Casimir bounds for Cu₉ as a heptagonal bipyramid

All 9 sites are Cu²⁺ (s = 1/2). H = Σ J Sᵢ·Sⱼ over 21 bonds (model values, cm⁻¹):
J = −20 on 1–2, 1–7, 2–3, 3–4, 4–5, 5–6, 6–7
J = 10 on 1–8, 1–9, 2–8, 2–9, 3–8, 3–9, 4–8, 4–9, 5–8, 5–9, 6–8, 6–9, 7–8, 7–9
Bound E₀, the lowest of its 512 energies, by splitting H into solvable pieces.

Bounds are rounded outwards (lower ones down, upper ones up). Gaps come from the printed bounds.

If H is a sum of pieces, E₀ is at least the sum of their lowest eigenvalues. S(A) sums the spins on the sites A, so S(A)² = Σ s(s+1) + 2Σ Sᵢ·Sⱼ. Two such spins of sizes a and b, coupled to c (written a ⊗ b → c), have S(A)·S(B) = [c(c+1) − a(a+1) − b(b+1)]/2. Images are under the 28 symmetries generated by (2 7)(3 6)(4 5), (8 9) and (1 2 3 4 5 6 7).

Minimizing each bond, E₀ ≥ −7×20×(1/2)×(1/2) − 14×10×(1/2)×(1/2 + 1) = −140. That would need S₈·S(1…7) = −7×0.75 = −5.25, below its minimum −2.25.

A star is a site with some of its neighbours. A linear program shares the couplings among stars:
  10 S₈·S(1…7) ≥ −10×(1/2)×(7/2 + 1) = −22.5; likewise S₉·S(1…7)
  −20 S₁·S₂ ≥ −20×(1/2)×(1/2) = −5; likewise S₁·S₇, S₂·S₃, S₃·S₄, S₄·S₅, S₅·S₆ and S₆·S₇
So E₀ ≥ −2×22.5 − 7×5 = −80.

Any state's mean energy bounds E₀ from above. A collinear state with 8, 9 down satisfies every bond and gives −7×5 − 14×2.5 = −70. In a coupled state Sᵢ acts as gᵢS(A) (projection theorem), with g = 1 at first. Joining A to B adds the energy K times the product S(A)·S(B), where K = Σ J gᵢgⱼ over the bonds between them:
  Align S(1…7) to 7/2: g = 1/7, inner bonds −7×20×0.25 = −35.
  Align S(8,9) to 1: g = 1/2.
  S(1…7) with S(8,9), 7/2 ⊗ 1 → 5/2: product (8.75 − 15.75 − 2)/2 = −4.5, K = 14×10×(1/7)×(1/2) = 10, energy −45.
So E₀ ≤ −35 − 45 = −80, with S = 5/2.

method | certified E₀ | relative gap to −80.000
21 bonds | ≥ −140.000 | 75%
+ 317 stars | ≥ −80.000 | 0
SDP, ⟨O†O⟩ ≥ 0 for O linear in the spins (5 moments, <0.1 s) | ≥ −210.001 | 163%
SDP, O quadratic (32 moments, <0.1 s) | ≥ −80.0001 | <0.001%
collinear | ≤ −70.000 | 13%
coupled | ≤ −80.000 | 0

The bounds meet: E₀ = −80 cm⁻¹ exactly, and the coupled state minimizes every piece of the last split at once.